Delsarte–Yudin bounds for 14 particles on the sphere S⁴ with the soft-core repulsion 1/(1 + (r/1.5)³)

N = 14 classical particles lie on the unit sphere in ℝ⁵, and r is the chord between two. The energy E sums 1/(1 + (r/1.5)³) over all 91 pairs, and E₀ is its minimum. Particles may coincide.

Bounds, including those on the energy's second difference in N, are rounded outwards (lower ones down, upper ones up). Gaps and the slack on the trial come from the printed bounds.

Write 1/(1 + (r/1.5)³) as f(t), with t = x·y = 1 − r²/2. The zonal polynomials of S⁴ are P₁ = t, P₂ = (5t² − 1)/4, P₃ = (7t³ − 3t)/4, P₄ = (21t⁴ − 14t² + 1)/8, P₅ = (33t⁵ − 30t³ + 5t)/8, … By the addition theorem, each structure factor S_k = 1 + (1/7) Σ_pairs P_k(t) is a sum of squares. For h = Σ c_k P_k,
E = 98 c₀ − 7 h(1) + Σ_pairs (f − h) + 7 Σ_(k≥1) c_k S_k,
so E₀ ≥ 98 c₀ − 7 h(1) if h ≤ f and c₁, c₂, … ≥ 0. Numerically f = 0.573 + 0.375 P₁ + 0.106 P₂ − 0.00597 P₃ − 0.0228 P₄ − 0.0141 P₅ − 0.00609 P₆ + … The negative P₃ term rules out h = f.

Linear programs find h, and interval arithmetic proves h ≤ f. The dual optimum (uncertified) gives a particle w partners at each contact point t, and its first negative S_k shows the least degree worth trying next.
degree | t (w) with w ≥ 0.01 | f(t) | lower bound | next S_k ≤ −0.002 (k ≤ 20) | seconds
1 | −0.077 (13) | 0.516 | 46.98 | S₂ = −2.2 | 0.03
2 | −0.2 (11.7), 1 (1.3) | 0.476, 1 | 48.191 | – | 0.03

The best of 300 descents puts the particles on 7 sites, to within r = 0.02: 7 sites holding 2. Pairs of sites lie at t = −1/2 (×3), −1/3 (×6), 0 (×12). Its S_k start 0, 0.012, 2.9, 2.5, 1.8, 1.8. Its verified energy gives 48.191 ≤ E₀ ≤ 48.319. Random positions average 52.144, so the correlation energy (the amount that the upper bound saves) is 3.825. Relative to the correlation energy, the gap is 35% at degree 1 and 3.3% at 2.

A short certificate is exactly
h = 0.563 + 0.353 P₁ + 0.083 P₂,
with h ≤ f proved on 14 subintervals. It has h(1) = 0.999 against f(1) = 1, so E₀ ≥ 48.181. Its slack on the trial is 0.138. From unrounded values, S₂ supplies 5.0% of that. The table shares out the rest, assigning the trial's pairs to the nearest local minimum of f − h.
t | P₁, P₂ | f | h | pairs | share of slack
−1 | −1, 1 | 0.2967 | 0.2930 | 0 | 0%
−0.204 | −0.204, −0.198 | 0.4746 | 0.4746 | 84 | 89.9%
1 | 1, 1 | 1.0000 | 0.9990 | 7 | 5.1%

The same h gives E₀ ≥ 0.2815N² − 0.4995N for every N.
N | lower | trial's sites × occupancy | upper
12 | 34.54200 | 6×2 | 34.54902
13 | 41.0800 | 6×2 + 1×1 | 41.1630
14 | 48.181 | 7×2 | 48.319
15 | 55.845 | 1×3 + 6×2 | 56.029
16 | 64.072 | 2×3 + 4×2 + 2×1 | 64.300
With the best bounds for 14, this puts E₀(15) − 2E₀(14) + E₀(13) between 0.28 and 0.81.

Must particles come close? If all pairs have r ≥ r₀, h ≤ f is only needed there, and degree 20 gives E ≥ 48.215 for r₀ = 0.1, E ≥ 48.276 for r₀ = 0.2 and E ≥ 48.354 for r₀ = 0.3. The last exceeds the upper bound, so every ground state has a pair with r < 0.3.